Is there a complete gap above band 2 of an orthorhombic lattice with space group Pnnm?

An atom in the infinite continuum has H = −∇² + V with

V = −2.5 cos x cos y + 4 cos x cos z − 3 sin x sin y cos z.

The coordinates are the phases bᵢ·r of the cell's reciprocal basis, so ∇² = ∂x² + 1.5∂y² + 2∂z², with energies in units of ħ²b₁²/2m. Reciprocal vectors G = (h, j, l) have integer entries, and |G|² = h² + 1.5j² + 2l². Bound Δ = min E₃(k) − max E₂(k), over the whole Brillouin zone of the primitive cell.

Bounds are rounded outwards (lower ones down, upper ones up), and squared distances are rounded up. Percentages and bounds on Δ come from the printed numbers, unless marked “before rounding” or “by slope”.

Term by term V ≥ −(2.5×1 + 4×1 + 3×1) = −9.5, and subdividing the cell proves V ≥ v = −6.51. Treated as separate oscillators (uncertified), the wells give Δ ≈ 1.6.

well at (in units of π) | per primitive cell | V | curvatures κ | quanta √(2κ) | lowest level
(0, 0, 1) | 2 | −6.50 | 1.20, 8.00, 9.05 | 1.55, 4.00, 4.25 | −1.60

Symmetry and time reversal leave 1/8 of the zone, a polyhedron with corners Γ = (0, 0, 0), X = (1/2, 0, 0), Y = (0, 1/2, 0), Z = (0, 0, 1/2), S = (1/2, 1/2, 0), U = (1/2, 0, 1/2), T = (0, 1/2, 1/2) and R = (1/2, 1/2, 1/2), where |k|² ≤ 9/8. Plane waves up to a cutoff give upper bounds. On the rest H(k) ≥ d(G) = (|G| − |k|max)² − 6.51. If every d exceeds −0.3, subtracting Σ V|G⟩⟨G|V/(d + 0.3) over them (Schur) gives a lower matrix, whose levels below −0.3 are lower bounds at every k. Where a coarse search puts the edges, the two matrices give:

G² up to | waves | least d | E₂ at Γ | E₃ at S
4.5 | 29 | (√5.5 − 1.06)² − 6.51 ≈ −4.9 | ≤ −1.44, no lower bound | ≤ −0.03, no lower bound
9 | 71 | (√9.5 − 1.06)² − 6.51 ≈ −2.4 | ≤ −1.89, no lower bound | ≤ −0.45, no lower bound
15.5 | 149 | (√16 − 1.06)² − 6.51 ≈ 2.1 | [−2.014, −1.970] | [−0.648, −0.576]
23.5 | 273 | (√24 − 1.06)² − 6.51 ≈ 8.2 | [−1.97996, −1.97907] | [−0.5932, −0.5902]

With 273 waves, the symmetry points and corners (not all listed) show that Δ ≤ −0.59 + 1.98 = 1.39:

k | levels for V = 0 | lower bands, roughly | E₂ | E₃
Γ | 0, 1 (×2) | −2.1 | [−1.98, −1.97] | [−0.45, −0.43]
X | 1/4 (×2), 7/4 (×4) | −2.0 | [−2.05, −2.04] | [−0.40, −0.39]
Y | 3/8 (×2), 11/8 (×4) | −2.0 | [−2.03, −2.01] | [−0.57, −0.56]
Z | 1/2 (×2), 3/2 (×4) | −2.0 | [−2.03, −2.02] | [−0.39, −0.38]
S | 5/8 (×4) | −2.0 | [−2.02, −2.01] | [−0.60, −0.59]

In between, use that H(k) − |k|² is affine in k. Cut the domain into six cells and freeze the two lowest states of each centre. Their top Ritz value is at least E₂ and convex in k, so the corners prove E₂ ≤ −1.57:

corners | top Ritz value there
Γ, Z, T, R | −1.58, −1.87, −1.83, −1.70
Γ, Z, U, R | −1.60, −1.89, −1.89, −1.67
Γ, Y, T, R | −1.61, −1.84, −1.81, −1.67
Γ, Y, S, R | −1.66, −1.88, −1.88, −1.60
Γ, X, U, R | −1.68, −1.87, −1.84, −1.62
Γ, X, S, R | −1.71, −1.89, −1.86, −1.57

For E₃, cut the domain afresh, and in each cell add to the lower matrix a large multiple of the projector on the centre's two lowest states. That has rank two, so the least eigenvalue μ is still at most E₃. For any point c, μ − |k − c|² is concave in k, so its least value at the corners bounds the whole cell. With rounded entries this gives E₃ ≥ −0.97:

corners | μ there | c | squared distance to c | least difference
Γ, Z, T, R | −0.52, −0.49, −0.69, −0.76 | (0.3, 0.3, 0.3) | 0.41, 0.31, 0.23, 0.18 | −0.94
Γ, Z, U, R | −0.51, −0.46, −0.48, −0.80 | (0.31, 0.31, 0.31) | 0.44, 0.32, 0.26, 0.17 | −0.97
Γ, Y, T, R | −0.60, −0.62, −0.64, −0.67 | (0.27, 0.27, 0.27) | 0.33, 0.30, 0.26, 0.24 | −0.93
Γ, Y, S, R | −0.65, −0.64, −0.67, −0.64 | (0.26, 0.26, 0.24) | 0.29, 0.27, 0.26, 0.28 | −0.94
Γ, X, U, R | −0.56, −0.44, −0.46, −0.77 | (0.3, 0.3, 0.3) | 0.41, 0.36, 0.26, 0.18 | −0.97
Γ, X, S, R | −0.62, −0.50, −0.71, −0.69 | (0.29, 0.29, 0.24) | 0.33, 0.29, 0.23, 0.25 | −0.95

Conversely, E₂ ≥ −1.97996 at Γ and E₃ ≤ −0.5902 at S, so Δ ≤ 1.38976. The slack is the distance to that, as a share of its size. Now bisect the worst cell repeatedly, each half keeping its parent's bound if that is better. Here the corner values and distances aren't rounded. For comparison, the last column uses only that √(E + 6.51) has slope at most 1 in k, with at least as many cells.

cells | max E₂ ≤ | min E₃ ≥ | Δ ≥ | slack | time | Δ ≥, by slope
6 + 6 | −1.57 | −0.96 | 0.61 | 56% | 0.3 s | −4.23
8 + 8 | −1.60 | −0.94 | 0.66 | 53% | 0.4 s | −4.09
40 + 40 | −1.87 | −0.69 | 1.18 | 15% | 2.6 s | −1.46
200 + 200 | −1.951 | −0.600 | 1.351 | 2.8% | 14 s | −0.40
800 + 800 | −1.9753 | −0.5932 | 1.3821 | 0.55% | 68 s | 0.23

So 1.3821 ≤ Δ ≤ 1.38976, and the gap is complete. Before rounding, the cutoff's uncertainty in the two levels behind the upper bound makes up 50% of this interval. The cells that could still hold the edges are too spread out to locate them. The oscillator estimate is about 1.2 times the gap.

The same proof at other depths gives:

V scaled by | max E₂ | min E₃ | Δ
0.25 | [0.62, 0.66] | [0.65, 0.66] | [−0.01, 0.04]
0.5 | [−0.12, −0.09] | [0.44, 0.45] | [0.53, 0.57]
0.75 | [−1.00, −0.97] | [0.02, 0.03] | [0.99, 1.03]
1 | [−1.97996, −1.9753] | [−0.5932, −0.5902] | [1.3821, 1.38976]